Bazley's bounds for two particles on a 3-sphere, with Lorentzian repulsion

Two spin-½ fermions on the surface of a 3-sphere in ℝ⁴ have H = −½(∇₁² + ∇₂²) + V, with V = 3/(0.25 + r²) along the chord r, for unit radius. E is the lowest level of symmetry ³Dᵉ, whose states are functions of r times x₁y₁ − x₂y₂.

Bounds are rounded outwards (lower ones down, upper ones up). Gaps come from the printed numbers.

Write the state as f(r) times the free state with orbital momenta 0 and 2. On f, H = 4 + K + V, and means ⟨…⟩ have the weight r⁴(4 − r²)^(3/2) on [0, 2]. Here Krᵏ = ¼k(k + 8) rᵏ − k(k + 3) rᵏ⁻², so Kr² = −10 + 5r² and Kr⁴ = −28r² + 12r⁴. ⟨Krᵏ⟩ = 0 gives ⟨r²⟩ = 2, ⟨r⁴⟩ = 14/3, ⟨r⁶⟩ = 12, ⟨r⁸⟩ = 33 and ⟨r¹⁰⟩ = 286/3.

K has eigenfunctions f₀ = 1, f₁ = 1 − (1/2)r² and f₂ = 1 − (6/5)r² + (3/10)r⁴, at 0, 5 and 12, and ⟨f₁²⟩ = ⟨1 − r² + (1/4)r⁴⟩ = 1 − 2 + 7/6 = 1/6 and ⟨f₂²⟩ = ⟨1 − (12/5)r² + (51/25)r⁴ − (18/25)r⁶ + (9/100)r⁸⟩ = 1 − 24/5 + 238/25 − 216/25 + 297/100 = 1/20. If P projects on the first n, Schwarz's inequality gives Bazley's V ≥ P(PV⁻¹P)⁻¹P. K plus this smaller operator is an n × n matrix with all other levels untouched, so its levels are lower bounds. V⁻¹ = (0.25 + r²)/3 needs
⟨f₀|0.25 + r²|f₀⟩ = ⟨1/4 + r²⟩ = 1/4 + 2 = 9/4
⟨f₀|0.25 + r²|f₁⟩ = ⟨1/4 + (7/8)r² − (1/2)r⁴⟩ = 1/4 + 7/4 − 7/3 = −1/3
⟨f₁|0.25 + r²|f₁⟩ = ⟨1/4 + (3/4)r² − (15/16)r⁴ + (1/4)r⁶⟩ = 1/4 + 3/2 − 35/8 + 3 = 3/8
⟨f₀|0.25 + r²|f₂⟩ = ⟨1/4 + (7/10)r² − (9/8)r⁴ + (3/10)r⁶⟩ = 1/4 + 7/5 − 21/4 + 18/5 = 0
⟨f₁|0.25 + r²|f₂⟩ = ⟨1/4 + (23/40)r² − (59/40)r⁴ + (69/80)r⁶ − (3/20)r⁸⟩ = 1/4 + 23/20 − 413/60 + 207/20 − 99/20 = −1/12
⟨f₂|0.25 + r²|f₂⟩ = ⟨1/4 + (2/5)r² − (189/100)r⁴ + (93/50)r⁶ − (279/400)r⁸ + (9/100)r¹⁰⟩ = 9/80.
Normalized, V⁻¹ ≈ [[0.7500, −0.2722, 0], [−0.2722, 0.7500, −0.3043], [0, −0.3043, 0.7500]], which is inverted before rounding.
n = 1 gives the level 3/(9/4) ≈ 1.333 < 5, so E − 4 ≥ 1.333.
For n = 2, inverting and adding K gives [[1.5355, 0.5572], [0.5572, 6.5355]], with lowest eigenvalue 4.0355 − √(2.5² + 0.5572²) ≈ 1.474 < 12, so E − 4 ≥ 1.474.
For n = 3, inverting and adding K gives [[1.583, 0.688, 0.279], [0.688, 6.895, 0.769], [0.279, 0.769, 13.645]], with lowest eigenvalue 1.493 < 21, so E − 4 ≥ 1.492.

Rayleigh–Ritz in the same functions gives upper bounds. Here are the bounds on E − 4, with gaps relative to V's shift of this level, about 1.50.
n | lower | upper | gap
1 | 1.333 | 1.603 | 18%
2 | 1.474 | 1.504 | 2.0%
4 | 1.4962 | 1.4978 | 0.11%
8 | 1.497554 | 1.497567 | 0.00087%
16 | 1.4975662365 | 1.4975662393 | 1.9×10⁻⁷%
Inner projections and Rayleigh–Ritz on 12 powers of r, odd ones included (80 ms), give 1.49756623899 ≤ E − 4 ≤ 1.49756623926. Altogether 5.49756623899 ≤ E ≤ 5.49756623926.